Bounding H² instead of H: an Ising model with transverse fields on some sites on two triangles that share a side

Each site has a spin ½ with Pauli matrices X, Y, Z, and a string is a product of these. Enclose the lowest eigenvalue E₀ of
  (a) H = −3Z₁Z₂ + 2Z₁Z₃ + 2Z₂Z₃ + 2Z₂Z₄ − 3Z₃Z₄ − 3X₂
  (b) H = −3Z₁Z₂ − 3Z₁Z₃ − 2Z₂Z₃ − 3Z₂Z₄ − 3Z₃Z₄ − X₂
  (c) H = −3Z₁Z₂ − 2Z₁Z₃ − 3Z₂Z₃ − 3Z₂Z₄ − 2Z₃Z₄ − X₂

Bounds are rounded outwards (lower ones down, upper ones up). Percentages come from the rounded numbers as printed.

(a) A sum Σ aP of mutually anticommuting strings squares to Σ a², so it is at least −√(Σ a²). Splitting the terms into such groups,
  −3X₂ − 3Z₁Z₂ ≥ −√(9 + 9) = −3√2
  2Z₁Z₃ + 2Z₂Z₃ + 2Z₂Z₄ − 3Z₃Z₄ ≥ −9 (term by term)
and E₀ ≥ −9 − 3√2 ≥ −13.2427.

In H², only commuting pairs leave cross terms:
  2(−3Z₁Z₂)(2Z₁Z₃) = −12Z₂Z₃
  2(−3Z₁Z₂)(2Z₂Z₃) = −12Z₁Z₃
  2(−3Z₁Z₂)(2Z₂Z₄) = −12Z₁Z₄
  2(−3Z₁Z₂)(−3Z₃Z₄) = 18Z₁Z₂Z₃Z₄
  2(2Z₁Z₃)(2Z₂Z₃) = 8Z₁Z₂
  2(2Z₁Z₃)(2Z₂Z₄) = 8Z₁Z₂Z₃Z₄
  2(2Z₁Z₃)(−3Z₃Z₄) = −12Z₁Z₄
  2(2Z₁Z₃)(−3X₂) = −12Z₁X₂Z₃
  2(2Z₂Z₃)(2Z₂Z₄) = 8Z₃Z₄
  2(2Z₂Z₃)(−3Z₃Z₄) = −12Z₂Z₄
  2(2Z₂Z₄)(−3Z₃Z₄) = −12Z₂Z₃
  2(−3Z₃Z₄)(−3X₂) = 18X₂Z₃Z₄
So H² = 39 − 24Z₂Z₃ − 12Z₁Z₃ − 24Z₁Z₄ + 26Z₁Z₂Z₃Z₄ + 8Z₁Z₂ − 12Z₁X₂Z₃ + 8Z₃Z₄ − 12Z₂Z₄ + 18X₂Z₃Z₄.

Grouping again,
  −12Z₁X₂Z₃ − 24Z₂Z₃ ≤ √(144 + 576) = 12√5
  18X₂Z₃Z₄ + 26Z₁Z₂Z₃Z₄ ≤ √(324 + 676) = 10√10
  8Z₁Z₂ − 12Z₁Z₃ − 24Z₁Z₄ − 12Z₂Z₄ + 8Z₃Z₄ ≤ 64 (term by term)
Thus H² ≤ 103 + 12√5 + 10√10 and E₀ ≥ −12.7066.

For an upper bound, take these blocks side by side (unnormalized, with Z = 1 on ↑):
  |↓↑⟩ + 5|↓↓⟩ on sites 1 and 2, with ⟨Z₁⟩ = −1, ⟨X₂⟩ = 5/13, ⟨Z₂⟩ = −12/13, ⟨Z₁Z₂⟩ = 12/13
  |↑↑⟩ on sites 3 and 4, with ⟨Z₃⟩ = ⟨Z₄⟩ = ⟨Z₃Z₄⟩ = 1
A term's mean is the product of its parts' means in the blocks. This gives ⟨H⟩ = −3·(12/13) + 2·(−1) + 2·(−12/13) + 2·(−12/13) − 3 − 3·(5/13) = −164/13 ≤ −12.6153.

Hence −12.7066 ≤ E₀ ≤ −12.6153, a gap of 0.72% of the trial energy's depth below the spectrum's mean (at 0). Numerically (uncertified) E₀ ≈ −12.6158, so the lower bound has over 99% of the slack.

(b) Grouping the terms,
  −X₂ − 3Z₁Z₂ ≥ −√(1 + 9) = −√10
  −3Z₁Z₃ − 2Z₂Z₃ − 3Z₂Z₄ − 3Z₃Z₄ ≥ −11 (term by term)
and E₀ ≥ −11 − √10 ≥ −14.1623.

The cross terms are
  2(−3Z₁Z₂)(−3Z₁Z₃) = 18Z₂Z₃
  2(−3Z₁Z₂)(−2Z₂Z₃) = 12Z₁Z₃
  2(−3Z₁Z₂)(−3Z₂Z₄) = 18Z₁Z₄
  2(−3Z₁Z₂)(−3Z₃Z₄) = 18Z₁Z₂Z₃Z₄
  2(−3Z₁Z₃)(−2Z₂Z₃) = 12Z₁Z₂
  2(−3Z₁Z₃)(−3Z₂Z₄) = 18Z₁Z₂Z₃Z₄
  2(−3Z₁Z₃)(−3Z₃Z₄) = 18Z₁Z₄
  2(−3Z₁Z₃)(−X₂) = 6Z₁X₂Z₃
  2(−2Z₂Z₃)(−3Z₂Z₄) = 12Z₃Z₄
  2(−2Z₂Z₃)(−3Z₃Z₄) = 12Z₂Z₄
  2(−3Z₂Z₄)(−3Z₃Z₄) = 18Z₂Z₃
  2(−3Z₃Z₄)(−X₂) = 6X₂Z₃Z₄
So H² = 41 + 36Z₂Z₃ + 12Z₁Z₃ + 36Z₁Z₄ + 36Z₁Z₂Z₃Z₄ + 12Z₁Z₂ + 6Z₁X₂Z₃ + 12Z₃Z₄ + 12Z₂Z₄ + 6X₂Z₃Z₄.

Grouping again,
  6Z₁X₂Z₃ + 36Z₂Z₃ ≤ √(36 + 1296) = 6√37
  6X₂Z₃Z₄ + 36Z₁Z₂Z₃Z₄ ≤ √(36 + 1296) = 6√37
  12Z₁Z₂ + 12Z₁Z₃ + 36Z₁Z₄ + 12Z₂Z₄ + 12Z₃Z₄ ≤ 84 (term by term)
Thus H² ≤ 125 + 12√37 and E₀ ≥ −14.0711.

For an upper bound, take the uniform mixture with Z₁Z₂ = Z₁Z₃ = Z₃Z₄ = 1. Only products of the fixed strings have nonzero means, so ⟨Z₂Z₃⟩ = ⟨Z₂Z₄⟩ = 1, ⟨X₂⟩ = 0. This gives ⟨H⟩ = −3 − 3 − 2 − 3 − 3 = −14.

Hence −14.0711 ≤ E₀ ≤ −14, a gap of 0.51% of the trial energy's depth below the spectrum's mean (at 0). Numerically E₀ ≈ −14.0623, so the upper bound has 88% of the slack.

(c) Grouping the terms,
  −X₂ − 3Z₁Z₂ ≥ −√(1 + 9) = −√10
  −2Z₁Z₃ − 3Z₂Z₃ − 3Z₂Z₄ − 2Z₃Z₄ ≥ −10 (term by term)
and E₀ ≥ −10 − √10 ≥ −13.1623.

The cross terms are
  2(−3Z₁Z₂)(−2Z₁Z₃) = 12Z₂Z₃
  2(−3Z₁Z₂)(−3Z₂Z₃) = 18Z₁Z₃
  2(−3Z₁Z₂)(−3Z₂Z₄) = 18Z₁Z₄
  2(−3Z₁Z₂)(−2Z₃Z₄) = 12Z₁Z₂Z₃Z₄
  2(−2Z₁Z₃)(−3Z₂Z₃) = 12Z₁Z₂
  2(−2Z₁Z₃)(−3Z₂Z₄) = 12Z₁Z₂Z₃Z₄
  2(−2Z₁Z₃)(−2Z₃Z₄) = 8Z₁Z₄
  2(−2Z₁Z₃)(−X₂) = 4Z₁X₂Z₃
  2(−3Z₂Z₃)(−3Z₂Z₄) = 18Z₃Z₄
  2(−3Z₂Z₃)(−2Z₃Z₄) = 12Z₂Z₄
  2(−3Z₂Z₄)(−2Z₃Z₄) = 12Z₂Z₃
  2(−2Z₃Z₄)(−X₂) = 4X₂Z₃Z₄
So H² = 36 + 24Z₂Z₃ + 18Z₁Z₃ + 26Z₁Z₄ + 24Z₁Z₂Z₃Z₄ + 12Z₁Z₂ + 4Z₁X₂Z₃ + 18Z₃Z₄ + 12Z₂Z₄ + 4X₂Z₃Z₄.

Grouping again,
  4Z₁X₂Z₃ + 24Z₂Z₃ ≤ √(16 + 576) = 4√37
  4X₂Z₃Z₄ + 24Z₁Z₂Z₃Z₄ ≤ √(16 + 576) = 4√37
  12Z₁Z₂ + 18Z₁Z₃ + 26Z₁Z₄ + 12Z₂Z₄ + 18Z₃Z₄ ≤ 86 (term by term)
Thus H² ≤ 122 + 8√37 and E₀ ≥ −13.0638.

For an upper bound, take the uniform mixture with Z₁Z₂ = Z₁Z₃ = Z₂Z₄ = 1. Then ⟨Z₂Z₃⟩ = ⟨Z₃Z₄⟩ = 1, ⟨X₂⟩ = 0. This gives ⟨H⟩ = −3 − 2 − 3 − 3 − 2 = −13.

Hence −13.0638 ≤ E₀ ≤ −13, a gap of 0.49% of the trial energy's depth below the spectrum's mean (at 0). Numerically E₀ ≈ −13.0554, so the upper bound has 87% of the slack.